Weighted cluster bounds for the Hubbard model on the Shastry–Sutherland lattice at n = 7/8

Spin-½ electrons move on an infinite two-dimensional lattice with sites A, B, C and D in each cell. Each cell's bonds, with the far end's cell offset in brackets, are of two types:
  α (sides): A–B, A–C, B–D, C–D, B–A(1,0), D–C(1,0), C–A(0,1), D–B(0,1), with t = 1
  β (dimers): A–D, B–C(1,−1), with t = 1.5
Each site has five bonds.

  H = −Σ_bonds t T_ij + Σ_sites U d_i,

with T_ij = Σ_σ (c†_iσ c_jσ + h.c.), n_i = n_i↑ + n_i↓ and d_i = n_i↑ n_i↓. Here U = 2. There are n = 7/8 electrons per site, or 7/2 per cell, and e is the ground-state energy per site. How well do clusters of 2 to 8 sites, and stars, bound e from below?

Bounds are rounded outwards (lower ones down, upper ones up), and levels are rounded down unless marked “about”. Unless stated otherwise, gaps and percentages come from the printed numbers.

Single bonds. Sharing each site's terms equally among its bonds writes H − μ Σ n_i, with μ = −4, as a sum of two-site operators h.
  α, 8 per cell: h = −T_12 + 0.4(d_1 + d_2) + 0.8(n_1 + n_2). Its covalent and even ionic singlets form [[1.6, −2], [−2, 2]]. With N = 0 to 4 electrons the lowest levels are 0, −0.2, 1.8 − 0.2√101 ≥ −0.2100, 1.8 and 4.
  β, 2 per cell: h = −1.5 T_12 + 0.4(d_1 + d_2) + 0.8(n_1 + n_2). Its covalent and even ionic singlets form [[1.6, −3], [−3, 2]]. The levels are 0, −0.7, 1.8 − 0.2√226 ≥ −1.2067, 1.3 and 4.
A cell has ⟨Σ n_i⟩ = 3.5, so e ≥ [8 × (−0.21) + 2 × (−1.2067) − 4 × 3.5]/4 ≥ −4.5234.

Stars. Give each site its own terms, with μ = 0.5, and half of each of its bonds. Its neighbours then enter through a single orbital 2, with hopping ½√(Σt²).
  Σt² = 4 × 1² + 1.5², so h = −1.25 T_12 + 2 d_1 − 0.5 n_1, with lowest levels 0, −0.25 − 0.25√26 ≥ −1.5248, −2.5825, 0.25 − 0.25√34 ≥ −1.2078 and 1 for N = 0 to 4.
So e ≥ [4 × (−2.5825) + 0.5 × 3.5]/4 = −2.1450.

Upper bounds come from trial states. Uncorrelated sites, filled at random so as to minimize just the on-site terms, have energy 0. A Hartree–Fock state with no appreciable local spins and about equal densities on all sites gives e ≤ −1.8490. Separate strips holding 13/15 of the bonds, in matrix-product states of bond dimension 50, give e ≤ −1.7001. A gap is the distance from a lower bound to −1.8490, relative to the energy 1.8490 gained over the uncorrelated sites.

Anderson's clusters. Averaging a ground state over the lattice's symmetries keeps its energy and gives equivalent terms equal means. All sites are equivalent. So if a cluster operator h has the same total coefficient, for each type of term, as one cell of H − μ Σ n_i, then 4e − 3.5μ = ⟨h⟩, which is at least the lowest level λ of h over all sectors of particle number and Sᶻ. Each bound has its own best μ, and a cluster's means refer to a mixture of the lowest states of h with the right density. The table gives the lower bound on e when each total is shared equally, and when the shares are optimized. Sites are named by position, so B10 is site B of cell (1,0).
row | sites | shape | bonds | largest sector | equal weights | optimized | gap | seconds
(a) | A00 B00 D00 | triangle | 2α 1β | 9 | −2.8758 | −2.8396 | 54% | <0.1
(b) | A00 B00 C00 D00 | two triangles | 4α 1β | 36 | −2.5269 | −2.3465 | 27% | <0.1
(c) | A00 B00 D00 B01 C10 | two triangles | 4α 2β | 100 | −2.7633 | −2.3920 | 29% | 0.3
(d) | A00 B00 C00 D00 B01 | two triangles, one dangling site | 5α 1β | 100 | −2.4333 | −2.2878 | 24% | 0.2
(e) | A00 B00 C00 D00 B01 C10 | three triangles | 6α 2β | 400 | −2.5081 | −2.1449 | 16% | 1
(f) | A01 B01 D01 B02 C10 A11 C11 | three triangles, 4-ring | 7α 3β | 1225 | −2.5288 | −2.3059 | 25% | 2
(g) | B01 C10 A11 B11 C11 D11 B12 | three triangles, one dangling site | 7α 2β | 1225 | −2.4648 | −2.1443 | 16% | 3
(h) | A01 B01 D01 B02 C10 A11 C11 D11 | four triangles, 4-ring | 8α 4β | 4900 | −2.4270 | −2.2763 | 23% | 8
(i) | B01 C10 A11 B11 C11 D11 B12 C21 | four triangles | 8α 3β | 4900 | −2.4699 | −2.1163 | 14% | 7
With equal weights (c), (e), (f), (g) and (i) each lose to some smaller cluster. Optimized, (b) with 4 sites beats every equal-weight row. At equal size, optimized (g) beats (f) and (i) beats (h) despite having fewer bonds.

Number the sites as listed, from 1. Row (a) has bonds α 12 23, β 13. Its optimized weights, at μ = 3.44, round to
  h = −8(T_12 + T_23)/2 − 3 T_13 + 0.97(d_1 + d_3)/2 + 7.03 d_2 − 6.28(n_1 + n_3)/2 − 7.48 n_2.
With 0, 1, 2, … electrons the lowest levels are about 0.00, −12.51, −23.395, −23.400, −23.16, −22.69, −19.52. The proved minimum gives e ≥ [−23.4002 + 3.44 × 3.5]/4 ≥ −2.8401. A separate certificate, not shown, has less rounded coefficients, and its own minimum over all particle numbers gives −2.8396.

Row (d) has bonds α 12 13 24 34 45, β 14. Its optimized weights, at μ = 1.23, round to
  h = −2.32(T_12 + T_13)/2 − 4.15(T_24 + T_34)/2 − 1.53 T_45 − 3 T_14 + 2.6 d_1 + 0.22(d_2 + d_3)/2 + 5.29 d_4 − 0.11 d_5 − 2.38 n_1 − 0.14(n_2 + n_3)/2 − 2.84 n_4 + 0.44 n_5.
The levels are about 0.00, −7.29, −13.39, −13.453, −13.456, −13.457, −13.456, −12.41, −10.79, −7.28, −1.84. The proved minimum gives e ≥ [−13.4573 + 1.23 × 3.5]/4 ≥ −2.2881. A separate certificate with less rounded coefficients gives −2.2878.

Row (e) has bonds α 12 13 24 34 45 46, β 14 56. Its optimized weights, at μ = 0.52, round to
  h = −4(T_24 + T_34)/2 − 4(T_45 + T_46)/2 − 3 T_14 + 8 d_4 − 2.09 n_4 + 0.01(n_5 + n_6)/2.
The levels are about 0.00, −6.15, −10.406, −10.406, −10.406, −10.406, −10.406, −10.403, −10.400, −10.395, −10.390, −4.92, 3.84. The proved minimum gives e ≥ [−10.4064 + 0.52 × 3.5]/4 = −2.1466. A separate certificate with less rounded coefficients gives −2.1449.

Row (i) has bonds α 13 23 34 35 46 56 67 68, β 12 36 78. In its certificate, at μ = 0.87, h is the sum over rows of the coefficient times the average of the operators.
operators | equal share | mean at equal shares (uncertified) | optimized coefficient, rounded
T_ij on α bonds, total −8:
  T_13, T_23, T_67, T_68 | 1/2 | 0.85 | −3.52
  T_34, T_35, T_46, T_56 | 1/2 | 0.89 | −4.48
T_ij on β bonds, total −3:
  T_12, T_78 | 2/3 | 1.66 | 0
  T_36 | 1/3 | 0.77 | −3
d_i, total 8:
  d_1, d_2, d_7, d_8 | 1/2 | 0.14 | 0
  d_3, d_6 | 1/4 | 0.15 | 8
  d_4, d_5 | 1/4 | 0.16 | 0
n_i, total −3.48:
  n_1, n_2, n_7, n_8 | 1/2 | 0.85 | 0
  n_3, n_6 | 1/4 | 0.81 | −3.48
  n_4, n_5 | 1/4 | 1.00 | 0
The levels are about 0.00, −5.86, −10.59, −11.06, −11.510, −11.510, −11.510, −11.510, −11.510, −11.510, −11.510, −11.510, −11.510, −10.09, −8.59, −4.50, 1.04. The proved minimum gives e ≥ [−11.5101 + 0.87 × 3.5]/4 ≥ −2.1163. Equal weights let ⟨T_12⟩ exceed ⟨T_36⟩ by 0.89, and the optimum brings both to about 1.25.

Reweighting (i) gains 0.3536, or 57% of its gap at equal weights. By the unrounded bounds of separate runs, reweighting only T_ij gives 70% of that gain, only n_i gives 8% and only d_i gives under 1%. Reweighting all but T_ij gives 16%, all but n_i gives 87% and all but d_i gives 70%.

The gap 0.2673 of (i) splits among the terms of H by the difference of their uncertified means:
term | coefficient per site | mean in the bound | in the best trial state | part of the gap
T_ij on α bonds | −2 | 0.741 | 0.641 | 0.200
T_ij on β bonds | −0.75 | 1.251 | 1.266 | −0.011
d_i | 2 | 0.152 | 0.191 | 0.078

Result: −2.1163 ≤ e ≤ −1.8490, a gap of 14%. The lower bound comes from row (i), as worked above.